A spin glass with local fields on the triangular lattice, repeating every 12 sites

The infinite triangular lattice consists of the integer points (x, y), with metric R² = x² + xy + y². Spins σ = ±1 have H = −Σ J σσ′ − Σ η σ, with bonds on the pairs at R² = 1. The couplings have periods (4,0) and (0,3). Counting x from 0 along each row, the rows y = 0 to 2 of a cell are abcd, efgh, ijkl. Two letters name a bond, which may cross into the next cell. Unless listed, J = 1 and η = 0.

Sample 1: J = −1 on ab, bk, il; η = −1 on b; η = 1 on l; η = −2 on h, i; η = 2 on e, g.
Sample 2: J = −1 on ae, ai, ck, dg, dh, fi, gk, jk, kl; η = −1 on j; η = 1 on d, g; η = −2 on b.
Sample 3: J = −1 on fg, ij, kl; η = 1 on a.
Sample 4: J = −1 on aj, di, dl, ef, eh; η = −1 on d; η = 2 on l.

Bound each sample's ground-state energy per cell, E₀, over all configurations of the infinite lattice.

Per cell, E = −S + 2W, where S is the sum of the strengths |J| and |η|, and W is that sum over the broken (positive) terms. A loop with a negative product of J, or a path [a…b] with a negative product of J and its two end fields, must break one of these terms. If such loops and paths are weighted so that those through each term add to at most its strength, their total weight is at most W. Those tried here repeat no letter, paths have at most 6 terms, and loops must close in the infinite lattice.

Sample 1 has S = 46. Its shortest candidates have 3 terms ([be], [eh], [ei], [gh], [hl], abe, abj, bck, bjk, dil, eil), and the best weights give W ≥ 7. Breaking aj, be, bk, di, ei, h in every cell (a single letter is a field) would pay for these, but gives abfe no break. Allowing up to 4 terms (46 candidates) gives 8.
The certificate puts weight 1 on abj, bck, dil, [be], [ei], [gh], [hl], [gfi]. So E₀ ≥ −46 + 2·8 = −30.
Setting σ = +1 on the whole cell breaks ab, bk, il, b, h, i, so W = 8 and E₀ = −30. The shortest loops and paths proved 88% of W. A ground state can break terms with spare strength only at zero density, and here these are ad, ae, ah, ai, bf, cd, cf, cg, cl, dg, dh, ef, eh, el, fj, gj, gk, hk, ij, jk, kl.

Sample 2 has S = 41. Its shortest candidates have 3 terms ([dg], [gj], abe, adh, adi, aeh, aij, bck, bjk, cdg, efi, fij, ghk, hkl), and the best weights give W ≥ 8. Breaking ae, ai, bk, cd, dh, fi, hk, g in every cell would pay for these, but gives adgh no break. Allowing up to 4 terms (45 candidates) gives 9.
The certificate puts weight 1 on aij, abe, adh, bjk, efi, hkl, [gj], cgdl, [bcd]. So E₀ ≥ −41 + 2·9 = −23.
Setting σ = +1 only on k breaks ae, ai, bk, dg, dh, fi, hk, d, g, so W = 9 and E₀ = −23. The shortest loops and paths proved 89% of W. Strength is spare on bf, cf, ck, di, eh, el, fg, fj, gh, gk, il, b.

Sample 3 has S = 37. Its shortest candidates have 3 terms (aij, cfg, ckl, fgj, fij, hkl), and the best weights give W ≥ 3.
The certificate puts weight 1 on aij, ckl, fgj. So E₀ ≥ −37 + 2·3 = −31.
Setting σ = +1 on the whole cell breaks fg, ij, kl, so W = 3 and E₀ = −31.

Sample 4 has S = 39. Its shortest candidates have 3 terms (abj, adi, aeh, aij, bef, cdl, efi, ehl), and the best weights give W ≥ 5. Breaking ai, aj, cd, ef, eh in every cell would pay for these, but gives cgdl no break. Allowing up to 4 terms (26 candidates) gives 6.
The certificate puts weight 1 on aeh, abj, adi, cdl, efi, [dhl]. So E₀ ≥ −39 + 2·6 = −27.
Setting σ = +1 on the whole cell breaks aj, di, dl, ef, eh, d, so W = 6 and E₀ = −27. The shortest loops and paths proved 83% of W. Strength is spare on bc, be, bf, bk, cf, cg, ck, dg, el, fg, fj, gh, gj, gk, hk, ij, il, jk, kl, l.

All this took 0.3 s, with the cell's loops and paths already listed.